Bounds on the charge dispersion of a superconducting island with Josephson energy −30 cos φ + 0.2 cos 4φ

A superconducting island has H = 4(n − g)² + V in units of its charging energy e²/2C, with V = −30 cos φ + 0.2 cos 4φ. The phase φ has period 2π, and n = −i d/dφ counts Cooper pairs, with no cut-off. The offset charge is g. V has a local minimum of −29.8 at φ = 0; a local maximum of 30.2 at φ = π. Bound the charge dispersion, Δ, which is the ground energy at g = ½ minus that at g = 0.

Bounds, including derived ones, are rounded outwards (lower ones down, upper ones up). Percentages and the relative width of Δ's interval come from the printed numbers.

Gauging g away makes ψ periodic at g = 0 and antiperiodic at g = ½. Let E₀ be the lowest periodic level, and E₊ and E₋ the lowest even and odd antiperiodic ones, so that Δ = min(E₊, E₋) − E₀. In z = cos φ, V = 1.6z⁴ − 1.6z² − 30z + 0.2. Each of these states has the sign of a known function G, so μₜ = ∫zᵗ Gψ dφ are moments of a positive measure (Handy and Bessis). Write (H − E)Gh = GR, with primes for d/dz. Then ∫GRψ = 0 for h = zᵗ is their recursion, and their Hankel minors are nonnegative.
For E₀, with G = 1 and μ₀ = 1:
  R = (4z² − 4)h″ + 4zh′ + (1.6z⁴ − 1.6z² − 30z + 0.2 − E)h
  1.6μₜ₊₄ − 1.6μₜ₊₂ − 30μₜ₊₁ + [0.2(20t² + 1) − E]μₜ − 4t(t − 1)μₜ₋₂ = 0
  μ₄ = −0.125 + 0.625E + 18.75μ₁ + μ₂
  μ₅ = −2.625μ₁ + 0.625Eμ₁ + 18.75μ₂ + μ₃
  μ₆ = 4.875 + 0.625E + 18.75μ₁ − 9.125μ₂ + 0.625Eμ₂ + 18.75μ₃
  μ₂μ₄ − μ₃² = −0.125μ₂ + 0.625Eμ₂ + 18.75μ₁μ₂ + μ₂² − μ₃² ≥ 0
For E₊, with G = cos(φ/2) and μ₀ = 1:
  R = (4z² − 4)h″ + (8z − 4)h′ + (1.6z⁴ − 1.6z² − 30z + 1.2 − E)h
  1.6μₜ₊₄ − 1.6μₜ₊₂ − 30μₜ₊₁ + [0.4(10t² + 10t + 3) − E]μₜ − 4tμₜ₋₁ − 4t(t − 1)μₜ₋₂ = 0
  μ₄ = −0.75 + 0.625E + 18.75μ₁ + μ₂
  μ₅ = 2.5 − 5.75μ₁ + 0.625Eμ₁ + 18.75μ₂ + μ₃
  μ₆ = 4.25 + 0.625E + 23.75μ₁ − 14.75μ₂ + 0.625Eμ₂ + 18.75μ₃
  μ₂μ₄ − μ₃² = −0.75μ₂ + 0.625Eμ₂ + 18.75μ₁μ₂ + μ₂² − μ₃² ≥ 0
For E₋, with G = sin(φ/2) and μ₀ = 1:
  R = (4z² − 4)h″ + (8z + 4)h′ + (1.6z⁴ − 1.6z² − 30z + 1.2 − E)h
  1.6μₜ₊₄ − 1.6μₜ₊₂ − 30μₜ₊₁ + [0.4(10t² + 10t + 3) − E]μₜ + 4tμₜ₋₁ − 4t(t − 1)μₜ₋₂ = 0
  μ₄ = −0.75 + 0.625E + 18.75μ₁ + μ₂
  μ₅ = −2.5 − 5.75μ₁ + 0.625Eμ₁ + 18.75μ₂ + μ₃
  μ₆ = 4.25 + 0.625E + 13.75μ₁ − 14.75μ₂ + 0.625Eμ₂ + 18.75μ₃
  μ₂μ₄ − μ₃² = −0.75μ₂ + 0.625Eμ₂ + 18.75μ₁μ₂ + μ₂² − μ₃² ≥ 0

An h with R > 0 contradicts this, and so excludes E. For G = 1 and E = −22.46,
  h = −z⁴ − 2.5z³ − 3.9z² − 3.87z − 1.37
  h′ = −4z³ − 7.5z² − 7.8z − 3.87
  h″ = −12z² − 15z − 7.8
  R = −1.6z⁸ − 4z⁷ − 4.64z⁶ + 27.808z⁵ − 7.612z⁴ − 23.458z³ + 15.518z² − 2.0742z + 0.1558
R is positive for −1 < z < 1, with minimum 0.077 at z ≈ 0.0827. Here h changes sign at z ≈ −0.643. Kept only where h < 0, so that hR < 0, the test function is a trial state of energy below E, so E₀ < −22.46.
For G = cos(φ/2) and E = −22.496,
  h = −z⁸ − 100z⁶ + 100z⁵ + 1300z⁴ + 4200z³ + 8450z² + 9540z + 4480
  h′ = −8z⁷ − 600z⁵ + 500z⁴ + 5200z³ + 12600z² + 16900z + 9540
  h″ = −56z⁶ − 3000z⁴ + 2000z³ + 15600z² + 25200z + 16900
  R = −1.6z¹² − 158.4z¹⁰ + 190z⁹ + 1928.304z⁸ + 9592z⁷ − 10505.6z⁶ − 13686.4z⁵ + 12452.8z⁴ + 3559.2z³ − 3136.8z² − 420.16z + 398.08
R is positive for −1 < z < 1, with minimum 15 at z ≈ 0.902. As h > 0 too, the local energy E + R/h exceeds E, and E₊ > −22.496 (Barta).
The table has the best bounds found as more moments are used, each with an exactly checked h. Diagonalization guides the search for E.

moments up to | E₀ | E₊ | E₋ | Δ | seconds
z⁴ | [−29.9, 30.5] | [−28.9, 31.3] | [−28.9, 31.3] | ≤ 61.2 | 0.1
z⁶ | [−24.0, −18.3] | [−23.3, −20.3] | [−13.3, −1.0] | ≤ 3.7 | 0.08
z⁸ | [−22.504, −22.471] | [−22.502, −22.478] | [−8.26, −8.06] | ≤ 0.026 | 0.1
z¹⁰ | [−22.4941, −22.4868] | [−22.4922, −22.4888] | [−8.181, −8.159] | ≤ 0.0053 | 0.1
z¹² | [−22.490335, −22.490252] | [−22.490263, −22.4902543] | [−8.17169, −8.17135] | ≤ 0.0000807 | 0.2
z¹⁶ | [−22.490292418, −22.490292382] | [−22.4902577932, −22.4902577878] | [−8.17153095, −8.17153082] | [0.0000345888, 0.0000346302] | 0.3
z²⁰ | [−22.4902924003, −22.4902924001] | [−22.4902577912, −22.4902577904] | [−8.1715308800, −8.1715308798] | [0.0000346089, 0.0000346099] | 0.3

The last interval for Δ has a width of 2.9×10⁻⁵ times its midpoint. At g = ½ the ground state is even about φ = 0 in this gauge, and the first excitation energy lies in [14.3187269104, 14.3187269114].

The same method gives Δ as the capacitance is scaled, with V and the unit of energy kept. The factors 2 and 3 were not tried, as diagonalization gives too small a Δ there. The semiclassical estimate is 2ω exp(−S)/√(eπ), where ω is a well's harmonic quantum and S the action under the barrier at ω/2 above the minimum.

factor | Δ | ω | S | estimate | against the nearer bound
0.5 | [0.003713629, 0.003713633] | 20.71 | 8.260 | 0.00367 | 1.2% below
1 | [0.0000346089, 0.0000346099] | 14.64 | 12.609 | 3.35×10⁻⁵ | 3.2% below